Choosing moments to bound the energy of a seven-site cluster with 10 bonds in the attractive Hubbard model

The seven sites have one orbital each, and the 10 bonds are 1–2–…–7, 1–4, 1–7, 2–7 and 3–5. The Hamiltonian is H = −t Σ hᵢⱼ + U Σ nᵢ↑nᵢ↓, where hᵢⱼ = Σσ (c†ᵢσ cⱼσ + h.c.) hops along a bond. Here t = −1 and U = −6, so energies are in units of |t|.

E₀ is the lowest energy of this finite lattice model with seven electrons. Which of 12 families of constraints raise a lower bound on it most cheaply?

Bounds are rounded outwards (lower ones down, upper ones up), and in the table of candidates, shares between 1.5% and 2% are rounded down. Unless stated otherwise, gaps and percentages come from the printed numbers.

The one-electron levels are −2, −1.709, −1.414, 0, 0.806, 1.414 and 2.903, so seven free electrons leave an open shell, with one in the orbital at 0, at a total of −10.25. With the interaction, the best determinant found gives E₀ ≤ −22.105, and a Lanczos vector of spin 1/2 over 1225 determinants gives E₀ ≤ −23.426. Their difference, 1.321, serves as the correlation energy.

A ground state chosen with total Sᶻ = ½ makes the matrix ⟨A†B⟩ positive semidefinite for A, B in any list of operators, and has ⟨A†(Σnᵢ − 7)⟩ = ⟨A†(Sᶻ − ½)⟩ = 0, so the least ⟨H⟩ under these conditions is a lower bound. The first list has 1, cᵢσ, nᵢ, nᵢ↑nᵢ↓, cᵢ↑cᵢ↓, the spins Sᵢ and their adjoints. Averaging over the four permutations of the sites that preserve H leaves 101 unknown moments, and the bound is −28.247, which up to rounding is the free value plus U for three pairs. No state has the optimal moments found. They make site 5 empty, single and double with probabilities p₀ = 0.4767, p₁ = 0.0002 and p₂ = 0.5231, for which Cauchy–Schwarz limits √(⟨h₃₅⟩² + ⟨h₄₅⟩² + ⟨h₅₆⟩²) to √(8p₁)(√p₀ + √p₂) = 0.06, yet they have √(1.002² + 1.002² + 1.279²) = 1.91.

At site 1 the equations of motion are
  [c₁↑, H] = c₂↑ + c₄↑ + c₇↑ − 6n₁↓c₁↑,
  [n₁↓c₁↑, H] = −6n₁↓c₁↑ + (n₁↓c₂↑ − S⁻₁c₂↓ + c†₂↓c₁↑c₁↓) + (n₁↓c₄↑ − S⁻₁c₄↓ + c†₄↓c₁↑c₁↓) + (n₁↓c₇↑ − S⁻₁c₇↓ + c†₇↓c₁↑c₁↓).
They suggest some of these 12 candidates, each taken together with adjoints, spin-rotated images and i ↔ j:
- Hubbard operators: nᵢ↓cᵢ↑ on the 7 sites
- singlet pairs: cᵢ↑cⱼ↓ − cᵢ↓cⱼ↑ on the 10 bonds
- triplet pairs: cᵢ↑cⱼ↑ on the 10 bonds
- spin-dressed electrons: Sᶻᵢcⱼ↑ + S⁻ᵢcⱼ↓ on the 10 bonds
- charge-dressed electrons: nᵢcⱼ↑ on the 10 bonds
- pair-dressed holes: c†ⱼ↓cᵢ↑cᵢ↓ on the 10 bonds
- spin twists: Sᵢ×Sⱼ on the 10 bonds
- spin-dressed Hubbard operators: Sᶻᵢ(nⱼ↓ − ½)cⱼ↑ + S⁻ᵢ(nⱼ↑ − ½)cⱼ↓ on the 10 bonds
- distant charge dressings: nᵢcₖ↑ on the 11 pairs i, k two bonds apart
- distant pair dressings: c†ₖ↓cᵢ↑cᵢ↓ on the 11 pairs i, k two bonds apart
- two-site density matrices: ρ ⪰ 0 on the 10 bonds
- three-site density matrices: ρ ⪰ 0 on the 15 connected triples

Each round tries every candidate left. The table gives the share of the remaining gap that it closes, and in brackets the moments that it adds. Of those that close at least 2% and a third of the round's largest share, the best per added moment is kept. A row ends when its family is kept. We stop after six rounds. Figures for sets whose bounds aren't printed use unrounded values.

candidate | round 1 | round 2 | round 3 | round 4 | round 5 | round 6
Hubbard operators | 75% (40) | 60% (20)
singlet pairs | 0% (37) | 11% (31) | 0.1% (31) | 0% (31) | 0% (22) | 0% (16)
triplet pairs | 0% (59) | 1% (53) | 1% (53) | 0% (53) | 0% (45) | 0% (27)
spin-dressed electrons | 45% (179) | 15% (159) | 8% (208) | 12% (320) | 13% (430) | 12% (302)
charge-dressed electrons | 0% (165) | 12% (145) | 25% (191)
pair-dressed holes | 0% (150) | 17% (138) | 22% (190) | 42% (289)
spin twists | 0% (44) | 4% (44) | 0.1% (44) | 0% (44) | 0% (44) | 0.1% (19)
spin-dressed Hubbard operators | 9% (200) | 20% (180) | 9% (208) | 4% (373) | 1.5% (501) | 4% (304)
distant charge dressings | 0% (189) | 5% (189) | 12% (219) | 11% (197) | 12% (281) | 13% (260)
distant pair dressings | 0% (172) | 5% (172) | 13% (216) | 14% (347) | 15% (401) | 15% (380)
two-site density matrices | 42% (20)
three-site density matrices | 76% (727) | 59% (707) | 43% (687) | 33% (590) | 24% (499)

round | added | moments | largest block | seconds for the kept set | E₀ ≥ | gap/correlation energy
1 | two-site density matrices | 121 | 8 | 0.1 | −26.223 | 212%
2 | Hubbard operators | 141 | 8 | 0.2 | −24.540 | 84%
3 | charge-dressed electrons | 332 | 12 | 0.2 | −24.257 | 63%
4 | pair-dressed holes | 621 | 18 | 0.5 | −23.908 | 36%
5 | three-site density matrices | 1120 | 18 | 2.6 | −23.794 | 28%
6 | distant charge dressings | 1380 | 21 | 4.3 | −23.747 | 24%

The pair-dressed holes work together with the two-site density matrices: they raise the bound by under 0.001 in round 1, but by 0.483 in round 2. Once the two-site density matrices are in, the gain from spin-dressed electrons falls from 2.189 to 0.408. Leaving one family out of the final set multiplies its gap by 1.00 (two-site density matrices), 1.72 (Hubbard operators), 1.44 (charge-dressed electrons), 1.49 (pair-dressed holes), 1.32 (three-site density matrices) and 1.15 (distant charge dressings).

Here are some uncertified moments of the optima found, beside the symmetry-averaged trial state's. Some spin correlations are left out.

moment | round 1 | round 2 | round 6 | trial state
⟨n₁⟩ | 1.010 | 1.019 | 1.028 | 1.038
⟨n₅⟩ | 1.051 | 1.073 | 1.102 | 1.183
⟨n₆⟩ | 0.855 | 0.779 | 0.682 | 0.480
⟨n₁↑n₁↓⟩ | 0.380 | 0.394 | 0.386 | 0.375
⟨n₅↑n₅↓⟩ | 0.431 | 0.411 | 0.430 | 0.468
⟨n₆↑n₆↓⟩ | 0.349 | 0.292 | 0.246 | 0.157
⟨h₁₂⟩ | −0.900 | −0.765 | −0.706 | −0.738
⟨h₁₄⟩ | −0.940 | −0.837 | −0.775 | −0.699
⟨h₁₇⟩ | −0.907 | −0.832 | −0.782 | −0.831
⟨h₅₆⟩ | −1.258 | −0.933 | −0.874 | −0.833
⟨S₁·S₂⟩ | – | – | −0.022 | −0.024
⟨S₁·S₄⟩ | – | – | −0.028 | −0.021
⟨S₁·S₇⟩ | – | – | −0.032 | −0.035
⟨S₅·S₆⟩ | – | – | −0.041 | −0.038

The mean occupations per one-electron orbital, each rounded on its own, are:

level | round 1 | round 2 | round 6 | trial state
−2.000 | 2.000 | 1.874 | 1.821 | 1.816
−1.709 | 1.950 | 1.763 | 1.709 | 1.692
−1.414 | 1.944 | 1.753 | 1.718 | 1.760
0.000 | 0.921 | 0.929 | 0.942 | 0.998
0.806 | 0.044 | 0.338 | 0.333 | 0.257
1.414 | 0.128 | 0.285 | 0.334 | 0.294
2.903 | 0.014 | 0.058 | 0.142 | 0.182

With the multipliers checked in interval arithmetic, the families kept give −23.747 ≤ E₀ ≤ −23.426. For other values of U, here is the bracket with the first list and Hubbard operators, and the share of it that one more family closes.

U | −8 | −2 | 1 | 2 | 4 | 8 | 16
E₀ ≤ | −28.766 | −14.011 | −8.630 | −7.194 | −4.911 | −2.616 | −1.358
E₀ ≥ | −30.170 | −14.345 | −8.727 | −7.533 | −5.810 | −3.819 | −2.142
singlet pairs | 0% | 0% | 0% | 0% | 0% | 0% | 0.1%
triplet pairs | 0% | 0% | 0% | 0% | 0% | 0% | 0%
spin-dressed electrons | 9% | 28% | 63% | 63% | 60% | 60% | 70%
charge-dressed electrons | 28% | 46% | 45% | 32% | 17% | 11% | 7%
pair-dressed holes | 22% | 35% | 25% | 16% | 8% | 4% | 3%
spin twists | 0% | 0% | 0% | 0% | 0% | 0% | 0%
spin-dressed Hubbard operators | 4% | 13% | 21% | 20% | 21% | 35% | 65%
distant charge dressings | 11% | 18% | 11% | 7% | 3% | 1% | 0.1%
distant pair dressings | 10% | 17% | 10% | 6% | 2% | 1% | 0.1%
two-site density matrices | 12% | 6% | 12% | 8% | 2% | 2% | 3%
three-site density matrices | 50% | 51% | 51% | 43% | 31% | 26% | 28%